Slowest relaxation of a stirred mixture of 3 species

N particles react by
2A ⇌ B + C, k = 3 forward, 4 back
A + B ⇌ 2C, k = 18 forward, 4 back
A + C ⇌ B + C, k = 2 forward, 4 back
2B ⇌ B + C, k = 3 forward, 1 back
at rates k·nn′/N, or k·n(n − 1)/N for like reactants. Bound the master equation's least nonzero decay rate Δ, over all compositions, as N → ∞.

All bounds are rounded outwards (lower ones down, upper ones up). The percentage width comes from the printed bounds.

Write dp/dt = −Hp/N. Detailed balance holds at A:B:C = 2:1:3, so H is similar to a sum of positive terms hᵢⱼ, one for each pair of particles. Two particles: H = [[6,0,0,−4], [0,2,0,−4], [0,0,6,−1], [−6,−2,−6,9]] on AA,AC,BB,BC; H = [[18,−8], [−18,8]] on AB,CC. So a pair term has norm 26.

Upper bounds. The fractions obey a′ = −6a² − 18ab − 2ac + 12bc + 4c², b′ = 3a² − 18ab + 2ac − 3b² − 7bc + 4c², c′ = 3a² + 36ab + 3b² − 5bc − 8c². Near an equilibrium, linear observables are eigenfunctions up to an error of order 1/√N, so each nonzero eigenvalue x of the linearized dynamics is at least Δ. Its matrix is minus the Jacobian. For example, by composition A:B:C,
2:1:3 has [[48,0,−32], [0,63,−21], [−48,−63,53]]/6, x(3x − 28)(x − 18) = 0, so Δ ≤ 28/3.

Lower bounds. H² sums products of pair terms that coincide (≥ 0), share one particle (T) or are disjoint (R ≥ 0). If T + tR ≥ κH for n particles and some fixed t, averaging over the n-subsets of N particles gives T + tR(n − 3)/(N − 3) ≥ κH(N − 2)/(n − 2). For large N the left side is at most H², so Δ ≥ κ/(n − 2). For n = 3, κ is the least generalized eigenvalue away from the zero mode. On the class of connected states on which H acts:
AAA,AAB,AAC,ABB,ABC,ACC,BBB,BBC,BCC,CCC: H = [[18,0,0,0,−4,0,0,0,0,0], [0,42,0,0,0,−8,0,−8,0,0], [0,0,10,0,−4,0,0,0,−8,0], [0,0,0,42,−1,0,0,0,−8,0], [−18,0,−4,−6,29,0,0,−8,0,−24], [0,−36,0,0,0,12,0,0,−8,0], [0,0,0,0,0,0,18,−2,0,0], [0,−6,0,0,−2,0,−18,24,−2,0], [0,0,−6,−36,0,−4,0,−6,26,0], [0,0,0,0,−18,0,0,0,0,24]], T = [[216,0,0,0,−128,0,0,32,0,96], [0,1104,0,0,8,−224,72,−408,80,0], [0,0,80,288,−112,16,0,56,−168,96], [0,0,48,1080,−56,32,0,56,−336,24], [−576,24,−112,−336,784,0,72,−336,96,−648], [0,−1008,24,288,0,232,0,312,−216,0], [0,6,0,0,2,0,234,−54,4,0], [36,−306,14,84,−84,52,−486,408,−70,48], [0,180,−126,−1512,72,−108,108,−210,610,0], [324,0,72,108,−486,0,0,144,0,384]], κ = −5.235
That proves nothing.

Lower bounds on Δ as n grows. Knabe's version uses only the n-particle gap ε and the pair term's norm, and the other columns are κ/(n − 2):
n | largest matrix | gap ε of H ≥ | Knabe (ε − 26)/(n − 2) | t = 0 | t = 1 | t = 100 | seconds
3 | 10 | 3.059 | none | fails (≈ −5.2) | fails (≈ −5.2) | fails (≈ −5.2) | 0.01
4 | 15 | 8.444 | none | fails (≈ −2.0) | 0.124 | 5.99 | 0.02
5 | 21 | 15.94 | none | fails (≈ −0.30) | 2.66 | 9.307 | 0.02
7 | 36 | 37.22 | 2.244 | 1.49 | 5.98 | 9.321 | 0.03
10 | 66 | 82.84 | 7.105 | 2.56 | 8.91 | 9.3267 | 0.04
15 | 136 | 129.5 | 7.96 | 3.22 | 9.07 | 9.3295 | 0.08
25 | 351 | 222.9 | 8.56 | 3.60 | 9.19 | 9.3312 | 0.6

So 9.3312 ≤ Δ ≤ 28/3, a width of 0.023% of the upper bound. A worst state (uncertified) at n = 25, t = 100 has mean composition 34:18:48%, against 33:17:50% for the best equilibrium above.